44 particles with the Riesz repulsion 1/r⁶ in a periodic 2D cell

44 identical classical particles lie in a periodic cell of area 44, which is a 60° rhombus. They and their images interact by v(r) = 1/r⁶. Enclose e₀, the least value of the energy per particle e.

Bounds, including those on the frustration, are rounded outwards (lower ones down, upper ones up). Gaps come from the printed bounds.

The edges are 7.128, 7.128, and the wave exp(2πik·x) with indices (n₁ n₂) has k² = q/38.105, where q = n₁² + n₂² − n₁n₂. Take Ewald's split v = s + w with s = ∫ exp(−τr²) τ² dτ/Γ(3) over τ > π, and let a hat denote the Fourier transform. Then e = b + ½ Σ s(r) + ½ Σ m ŵ(k). The first sum is over a particle's partners and images, averaged over particles, and the second over k ≠ 0, with m = |Σ exp(2πik·x)|²/1936. The constant is b = [ŵ(0) − w(0)]/2 = 1.29193. Both sums are nonnegative, so e₀ ≥ 1.291.

A Bravais lattice fits if its reciprocal basis has integer indices with determinant ±44. The best found are:
basis | q | first three r (partners) | ½ Σ s | ½ Σ m ŵ | e, at most
(7 5) (1 7) | 39, 43 | 1.012 (2), 1.062 (2), 1.168 (2) | 0.6474 | 0.2108 | 2.1502
(7 3) (4 8) | 37, 48 | 0.985 (2), 1.122 (2), 1.134 (2) | 0.682 | 0.216 | 2.190
(1 6) (8 4) | 31, 48 | 0.902 (2), 1.122 (2), 1.326 (2) | 1.1234 | 0.2895 | 2.705
(6 4) (1 8) | 28, 57 | 0.857 (2), 1.223 (2), 1.265 (2) | 1.57 | 0.35 | 3.22
The best of 304 numerical descents is lower by 0.0090. A particle's nearest partners average 0.14 at 0.94, 0.27 at 0.97–0.98, 0.27 at 1.01–1.02, 5.05 at 1.03–1.16, 0.14 at 1.22 and 0.14 at 1.25, and its verified energy gives e₀ ≤ 2.1412.

Following Delsarte and Yudin, move a function g(x) = Σ g_k cos(2πk·x)/44 from the first sum to the second. Both stay nonnegative if g lies below s summed over images and g_k ≥ −ŵ(k), and the bound rises by [g₀ − g(0)]/2. Linear programs find g, and Taylor bounds on boxes prove the inequality. Gaps are relative to the 0.849 between b and the upper bound. Unused waves have g_k = 0, so their ½ Σ m ŵ is dropped, which is listed for the best trial on the same scale. The relaxed (dual) optimum can give an unused wave an impossible m ≤ −0.002, and the first with k² < 5.5 is named.
q up to | waves | lower bound | gap | dropped | violated | seconds
12 | 42 | 1.345 | 94% | 25% | m(4 3) = −0.32 | 0.09
25 | 90 | 1.735 | 48% | 24% | m(6 3) = −0.15 | 0.2
39 | 150 | 1.857 | 33% | 21% | m(8 7) = −0.087 | 0.2
84 | 312 | 2.0694 | 8.5% | under 0.1% | m(10 9) = −0.025 | 0.3
127 | 462 | 2.0761 | 7.7% | under 0.1% | m(12 11) = −0.018 | 0.9
192 | 690 | 2.0769 | 7.6% | under 0.1% | m(16 9) = −0.045 | 0.97
So 2.0769 ≤ e₀ ≤ 2.1412.

Some waves of the best certificate, with m averaged over those related by symmetry (uncertified; 0 means zero within the solvers' tolerance):
indices | number | q | k | ŵ | ŵ + g_k | m, relaxed | m, trial
(1 1) | 6 | 1 | 0.162 | 6.65 | 11.4 | 0 | 2×10⁻⁶
(2 1) | 6 | 3 | 0.281 | 5.06 | 8.90 | 0 | 2×10⁻⁶
(2 2) | 6 | 4 | 0.324 | 4.44 | 7.92 | 0 | 3×10⁻⁵
(5 4) | 12 | 21 | 0.742 | 0.655 | 0.966 | 0 | 0.0003
(5 5) | 6 | 25 | 0.810 | 0.433 | 0.537 | 0 | 4×10⁻⁵
(6 3) | 6 | 27 | 0.842 | 0.353 | 0.366 | 0 | 0.0001
(6 4) | 12 | 28 | 0.857 | 0.319 | 0.310 | 0 | 0.00031
(6 5) | 12 | 31 | 0.902 | 0.236 | 0.184 | 0 | 0.0017
(6 6) | 6 | 36 | 0.972 | 0.144 | 0.048 | 0 | 6×10⁻⁵
(7 4) | 12 | 37 | 0.985 | 0.130 | 0.023 | 0 | 0.016
(7 5) | 12 | 39 | 1.012 | 0.107 | 0.0098 | 0 | 0.013
(7 6) | 12 | 43 | 1.062 | 0.0727 | 0 | 0.40 | 0.39
(8 4) | 6 | 48 | 1.122 | 0.0450 | 0 | 0.034 | 0.011
(7 7) | 6 | 49 | 1.134 | 0.0409 | 0 | 0.16 | 0.017
(8 5) | 12 | 49 | 1.134 | 0.0409 | 0 | 0.011 | 0.0089
(8 6) | 12 | 52 | 1.168 | 0.0307 | 0.0061 | 0 | 0.020
(8 7) | 12 | 57 | 1.223 | 0.0192 | 0.015 | 0 | 0.019
(9 5) | 12 | 61 | 1.265 | 0.0132 | 0.041 | 0 | 0.0035
(9 6) | 12 | 63 | 1.286 | 0.0109 | 0.045 | 0 | 0.0062
(8 8) | 6 | 64 | 1.296 | 0.00995 | 0.028 | 0 | 0.011
Over all waves, and from unrounded values, the trial's ½ Σ (ŵ + g_k) m is 40% of the gap, with 3% from (7 4), and its pairs' s − g is the rest.

The infinite triangular crystal has e = 2.07063. This cell provably frustrates it, by between 0.0062 and 0.071 per particle.